The mass polarization in the lowest ³S level of Fe²²⁺, from bounds on energies

Fe²²⁺ has four electrons around a clamped point nucleus of charge Z = 26. In the continuum, H = Σᵢ(pᵢ²/2 − 26/rᵢ) + Σᵢ<ⱼ 1/rᵢⱼ hartree. The sector ³S has spin 1, L = 0 and even parity, with multiplets at E₁ ≤ E₂ ≤ …. Enclose the mean of A = Σᵢ<ⱼ pᵢ·pⱼ in the exact state at E₁.

Bounds, including the one on the percentage change in the shift, are rounded outwards (lower ones down, upper ones up). Widths and that change come from the printed bounds.

Let E(s) be the lowest ³S level of H + sA. Using the exact state as a trial function for it gives E(s) ≤ E₁ + s⟨A⟩. So an upper bound on E₁ and a lower bound on E(s) confine ⟨A⟩, from below if s > 0 and from above if s < 0. With 320 Gaussians exp(−Σ aᵢⱼ rᵢ·rⱼ), projected on ³S, E₁ ≤ −765.194. That state has ⟨A⟩ = 4.260, which isn't a bound. A separate calculation gives E₁ ≥ −765.257 and E₂ ≥ −762.821.

With T the kinetic energy, (Σpᵢ)² ≥ 0 gives A ≥ −T, and Σ(pᵢ − pⱼ)² ≥ 0 gives A ≤ 3T. The virial theorem has ⟨T⟩ = −E₁, so for free −765.257 ≤ ⟨A⟩ ≤ 2295.771.

Temple's inequality for H + sA needs a lower bound ρ on its second level. The kinetic energy T + sA is at least (1 − s)T for s > 0, and (1 − 3|s|)T for s < 0. By dilation, −762.821 divided by the same factor will do. It sinks to −765.194 at s = 0.0031 and s = −0.0010, which limits the steps. We reoptimize the Gaussians for each s, and use the form of the inequality that weights the residual by inverse kinetic energy, in ball arithmetic. The sixth column is the width of E(s)'s enclosure divided by the size of s.
s | ρ | E(s) ≤ | E(s) ≥ | ⟨A⟩ | width per step | seconds
−0.0005 | −763.967 | −765.197 | −765.409 | ≤ 430 | 420 | 130
−0.0002 | −763.279 | −765.195 | −765.332 | ≤ 690 | 690 | 120
−0.00005 | −762.936 | −765.195 | −765.311 | ≤ 2340 | 2300 | 120
0.00005 | −762.860 | −765.194 | −765.307 | ≥ −2260 | 2300 | 120
0.0002 | −762.974 | −765.194 | −765.312 | ≥ −590 | 590 | 130
0.0005 | −763.203 | −765.192 | −765.325 | ≥ −262 | 270 | 120

The best steps are 0.0005 and −0.0005, so −262 ≤ ⟨A⟩ ≤ 430, a width of 90% of the kinetic energy. At s = 0 the same inequality gives E₁ ≥ −765.311, a width of only 0.12.

To first order a nucleus of mass M shifts the level by ⟨(Σpᵢ)²⟩/2M = (−E₁ + ⟨A⟩)/M. With −765.257 ≤ E₁ ≤ −765.194, the numerator lies in [503, 1196]. The sign of ⟨A⟩ isn't decided, but it changes the shift that reduced masses alone would give by at most 57%.